The anatomy of a DQG certificate for phosphinine (C₅H₅P), (10e, 10o)

The model geometry is planar C2v, with these bond lengths in Å: C1–C2, C1–C5 1.39; C2–C3, C4–C5 1.38; C3–P, C4–P 1.73; C1–H1 1.08; C2–H2, C5–H5 1.08; C3–H3, C4–H4 1.08. Angles: C5–C1–C2 122°, C3–C2–C1 123°, H2–C2–C1 118°, H3–C3–C2 118°. H is the Coulomb Hamiltonian of 10 electrons in the 10 natural orbitals of a ¹A₁ CASSCF/6-31G solution, with 20 inner orbitals (12 a₁, 1 b₁, 7 b₂) kept full. This finite model is defined by its integrals in double precision, and its lower bounds say nothing about the continuum.

Orbitals (C2v labels; main atomic weights):
1 (a₁): σ(C2–H2, C5–H5); H2/H5 1s 43%, C2/C5 2p 39%
2 (b₂): σ(C2–H2, C5–H5); H2/H5 1s 45%, C2/C5 2p 42%
3 (b₁): π(C–C, C–P); C2/C5 2p 38%, C3/C4 2p 30%, C1 2p 20%
4 (a₂): π(C2–C3, C4–C5); C3/C4 2p 52%, C2/C5 2p 48%
5 (b₁): π(C–C, C–P); P 3p 41%, C1 2p 29%
6 (b₁): π*(C–C, C–P); P 3p 38%, C1 2p 30%, C3/C4 2p 23%
7 (a₂): π*(C2–C3, C4–C5); C2/C5 2p 52%, C3/C4 2p 47%
8 (b₁): π*(C–C, C–P); C2/C5 2p 41%, C3/C4 2p 28%, C1 2p 21%
9 (a₁): σ*(C2–H2, C5–H5); H2/H5 1s 55%, C2/C5 2p 23%
10 (b₂): σ*(C2–H2, C5–H5); H2/H5 1s 53%, C2/C5 2p 29%

The determinant Φ with occupations |2222200000⟩ lies at −532.8453 hartree. E is H's lowest singlet eigenvalue, in millihartree (mEh) from there, and −E will be called the correlation energy. Which spin and symmetry blocks of the D, Q and G conditions carry the lower bound, and which squares hold its slack?

Energy bounds are rounded outwards (lower ones down, upper ones up). The gaps and percentages that follow come from the printed numbers, except the channels' shares in Φ and Ψ, which are rounded to add up to 100%.

⟨H⟩ is linear in the one- and two-electron density matrices (the moments), so its minimum under conditions that every state obeys is a lower bound, here certified in interval arithmetic. The minimizing moments are called the optimum. With annihilators a, occupations n = a†a and their total N, ⟨B†B⟩ ≥ 0 for any linear combination B of monomials aa (D), a†a† (Q) or a†a (G). For aaa (T1) or a†aa (T2), the three-electron terms cancel in ⟨B†B + BB†⟩ ≥ 0. T2′ is ⟨B†B + CC†⟩ ≥ 0, where C is of type a†aa and B adds single annihilators to it. The moments are spin-invariant, and obey the sum rules ⟨X(N − 10)⟩ = ⟨XS_z⟩ = 0 for X = 1 or a†a. So the 10 electrons form 15 singlet and 30 triplet pairs, as do the 10 holes. The singlet operators are P(p,q) = (a_p↑a_q↓ + a_q↑a_p↓)/√2, P(p,p) = a_p↑a_p↓ and C(p,q) = (a†_p↑a_q↑ + a†_p↓a_q↓)/√2, and the triplets are represented by R(p,q) = a_p↑a_q↑ and M(p,q) = a†_p↑a_q↓. Each condition thus splits into a singlet and a triplet channel, which are matrices with a row for each operator.

Full CI (4,956 ¹A₁ functions) gives a state Ψ with the leading weights |2222200000⟩ 0.850, |2221111000⟩ 0.034, |2222020000⟩ 0.031, |2220202000⟩ 0.020, |2211201100⟩ 0.015, |2212110100⟩ 0.014 and occupations 1.981, 1.981, 1.953, 1.893, 1.877, 0.126, 0.107, 0.045, 0.019, 0.019. Ψ proves E ≤ −115.339 and is numerically exact, so a lower bound's gap to that is its own slack. DQG gives E ≥ −134.95 in 0.6 s, a gap of 19.611 mEh, or 17% of the correlation energy.

The multipliers found write H − L = Σ w B†B, with L the bound and w ≥ 0 in mEh, up to the sum rules and the spin average. So in Φ the squares add up to −L = 134.95 mEh. These are the largest, with the leading terms of each normalized B (all such details are uncertified).
block | terms of B that annihilate Φ | its other terms | w | ⟨B†B⟩ in Φ | product
G triplet A₁ | 0.73 M(3,8) − 0.48 M(4,7) − 0.34 M(5,6) + … | 0.18 M(6,5) + 0.16 M(7,4) − 0.08 M(8,3) + … | 255 | 0.065 | 16.6
G singlet B₂ | 0.70 C(1,10) + 0.65 C(2,9) − 0.11 C(7,8) + … | 0.07 C(9,2) + 0.06 C(10,1) − 0.04 C(7,5) − 0.04 C(6,4) + 0.04 C(8,4) + … | 870 | 0.014 | 12.2
G singlet A₁ | 0.40 C(4,7) − 0.29 C(10,10) + 0.28 C(6,8) + … | −0.28 C(1,1) − 0.27 C(2,2) + 0.24 C(5,5) + 0.17 C(4,4) + 0.13 C(3,3) + … | 641 | 0.016 | 10.3
G singlet A₁ | 0.66 C(2,10) + 0.64 C(1,9) + 0.15 C(9,9) + … | 0.15 C(2,2) + 0.14 C(1,1) − 0.10 C(3,3) − 0.10 C(4,4) − 0.08 C(5,5) + … | 911 | 0.011 | 10.0
That is 36% of the sum.

In Ψ they add up to the gap, and the bound would be exact if every B annihilated Ψ. These are the largest there.
block | terms of B that annihilate Φ | its other terms | w | ⟨B†B⟩ in Ψ | product
G singlet B₂ | 0.44 C(9,10) + 0.44 C(10,9) + 0.43 C(1,2) + … | 0.05 C(7,5) + 0.04 C(6,4) + 0.02 C(7,3) − 0.02 C(8,4) − 0.02 C(10,1) | 1482 | 0.00067 | 0.993
G triplet A₁ | 0.52 M(3,5) + 0.50 M(6,8) + 0.29 M(3,3) + … | −0.01 M(6,5) | 131 | 0.0071 | 0.930
Q triplet A₁ | 0.59 R†(5,6) + 0.53 R†(4,7) − 0.49 R†(3,8) + … | none above 0.01 | 171 | 0.0054 | 0.923
G singlet A₁ | 0.42 C(5,6) − 0.34 C(6,8) + 0.32 C(3,5) + … | 0.18 C(5,5) − 0.17 C(2,2) + 0.16 C(3,3) − 0.15 C(1,1) + 0.10 C(6,5) + … | 335 | 0.0028 | 0.938
That is 19% of the sum.

Each channel's share of those two sums, over all its squares before rounding, and the bound without it:
channel | rows | in Φ | in Ψ | E ≥ without it | factor on the gap
D singlet | 55 | 12% | 11% | −140.0 | ×1.26
D triplet | 45 | < 1% | 5% | −136.0 | ×1.05
Q singlet | 55 | 16% | 8% | −140.9 | ×1.30
Q triplet | 45 | < 1% | 5% | −134.99 | ×1.00
G singlet | 100 | 43% | 37% | −1464 | ×68.8
G triplet | 100 | 29% | 34% | −153.8 | ×1.96

Without the G singlet, the optimum violates G, for example on orbitals 3, 5 [π(C–C, C–P)] and 6, 8 [π*(C–C, C–P)]. Take B₁ = a†₃↑a₈↑ and B₂ = a†₅↑a₆↑.
rounded mean of | Ψ | optimum
B₁†B₁ = (1−n₃↑)n₈↑ = n₈↑ − n₃↑n₈↑ | 0.009 | 0.203
B₂†B₂ = (1−n₅↑)n₆↑ = n₆↑ − n₅↑n₆↑ | 0.044 | −0.014
B₁†B₂ = a†₈↑a₃↑a†₅↑a₆↑ = −a†₅↑a†₈↑a₆↑a₃↑ | −0.013 | −0.462
The last column's −0.014 for B₂ is already impossible, and the cross term makes it worse. For B = B₁ + B₂, ⟨B†B⟩ = 0.203 − 0.014 − 2×0.462 = −0.735, against 0.027 in Ψ.

Without the G triplet, the optimum violates G, for example on orbitals 7 [π*(C2–C3, C4–C5)] and 8 [π*(C–C, C–P)]. Take B₁ = a†₈↑a₇↓ and B₂ = a†₇↑a₈↓.
rounded mean of | Ψ | optimum
B₁†B₁ = n₇↓(1−n₈↑) = n₇↓ − n₇↓n₈↑ | 0.045 | 0.030
B₂†B₂ = (1−n₇↑)n₈↓ = n₈↓ − n₇↑n₈↓ | 0.013 | −0.002
B₁†B₂ = a†₇↓a₈↑a†₇↑a₈↓ = −a†₇↑a†₇↓a₈↓a₈↑ | −0.009 | −0.018
The last column's −0.002 for B₂ is already impossible, and the cross term makes it worse. For B = B₁ + 2B₂, ⟨B†B⟩ = 0.030 − 4×0.002 − 4×0.018 = −0.050, against 0.061 in Ψ.

Without the Q singlet, the optimum violates Q, for example on orbitals 4 [π(C2–C3, C4–C5)], 5 [π(C–C, C–P)] and 6 [π*(C–C, C–P)]. Take B₁ = a†₆↑a†₆↓, B₂ = a†₅↑a†₅↓ and B₃ = a†₄↑a†₄↓.
rounded mean of | Ψ | optimum
B₁†B₁ = (1−n₆↑)(1−n₆↓) = 1 − n₆↑ − n₆↓ + n₆↑n₆↓ | 0.911 | 0.918
B₂†B₂ = (1−n₅↑)(1−n₅↓) = 1 − n₅↑ − n₅↓ + n₅↑n₅↓ | 0.036 | 0.034
B₃†B₃ = (1−n₄↑)(1−n₄↓) = 1 − n₄↑ − n₄↓ + n₄↑n₄↓ | 0.026 | 0.026
B₁†B₂ = a₆↓a₆↑a†₅↑a†₅↓ = a†₅↑a†₅↓a₆↓a₆↑ | −0.175 | −0.177
B₁†B₃ = a₆↓a₆↑a†₄↑a†₄↓ = a†₄↑a†₄↓a₆↓a₆↑ | −0.034 | −0.081
B₂†B₃ = a₅↓a₅↑a†₄↑a†₄↓ = a†₄↑a†₄↓a₅↓a₅↑ | 0.011 | −0.009
For B = B₁ + 3B₂ + 2B₃, the last column gives ⟨B†B⟩ = 0.918 + 9×0.034 + 4×0.026 − 6×0.177 − 4×0.081 − 12×0.009 = −0.166, against 0.285 in Ψ.

Without the D singlet, the optimum violates D, for example on orbitals 5 [π(C–C, C–P)], 6 [π*(C–C, C–P)] and 7 [π*(C2–C3, C4–C5)]. Take B₁ = a₅↓a₅↑, B₂ = a₆↓a₆↑ and B₃ = a₇↓a₇↑.
rounded mean of | Ψ | optimum
B₁†B₁ = n₅↑n₅↓ | 0.913 | 0.919
B₂†B₂ = n₆↑n₆↓ | 0.037 | 0.036
B₃†B₃ = n₇↑n₇↓ | 0.026 | 0.026
B₁†B₂ = a†₅↑a†₅↓a₆↓a₆↑ | −0.175 | −0.181
B₁†B₃ = a†₅↑a†₅↓a₇↓a₇↑ | −0.026 | −0.069
B₂†B₃ = a†₆↑a†₆↓a₇↓a₇↑ | 0.011 | −0.007
For B = B₁ + 4B₂ + 3B₃, the last column gives ⟨B†B⟩ = 0.919 + 16×0.036 + 9×0.026 − 8×0.181 − 6×0.069 − 24×0.007 = −0.301, against 0.447 in Ψ.

Without the D triplet, the optimum violates D, for example on orbitals 1, 2 [σ(C2–H2, C5–H5)] and 9, 10 [σ*(C2–H2, C5–H5)]. Take B₁ = a₉↑a₁↑ and B₂ = a₁₀↑a₂↑.
rounded mean of | Ψ | optimum
B₁†B₁ = n₁↑n₉↑ | 0.0048 | 0.0029
B₂†B₂ = n₂↑n₁₀↑ | 0.0046 | 0.0028
B₁†B₂ = a†₁↑a†₉↑a₁₀↑a₂↑ | −0.0043 | −0.0041
In the last column the cross term's size exceeds the Cauchy–Schwarz limit √(0.0029×0.0028) = 0.0028. For B = B₁ + B₂, ⟨B†B⟩ = 0.0029 + 0.0028 − 2×0.0041 = −0.0025, against 0.0008 in Ψ.

Dropping a single symmetry block of G gives these lower bounds, and factors on the gap.
symmetry | rows | singlet | triplet
A₁ | 28 | −317 (×10.3) | −150.9 (×1.81)
A₂ | 24 | −137.6 (×1.14) | −134.98 (×1.00)
B₁ | 24 | −137.8 (×1.15) | −134.97 (×1.00)
B₂ | 24 | −943 (×42.2) | −144.0 (×1.46)

Adding three-index channels to DQG, one at a time:
added | rows | E ≥ | gap closed | seconds
T1 doublet | 330 | −121.61 | 68% | 1.2
T1 quartet | 120 | −131.29 | 19% | 0.6
T2′ doublet | 1010 | −116.159 | 96% | 8.7
T2′ quartet | 450 | −123.30 | 59% | 1.4
all four | 1910 | −116.159 | 96% | 11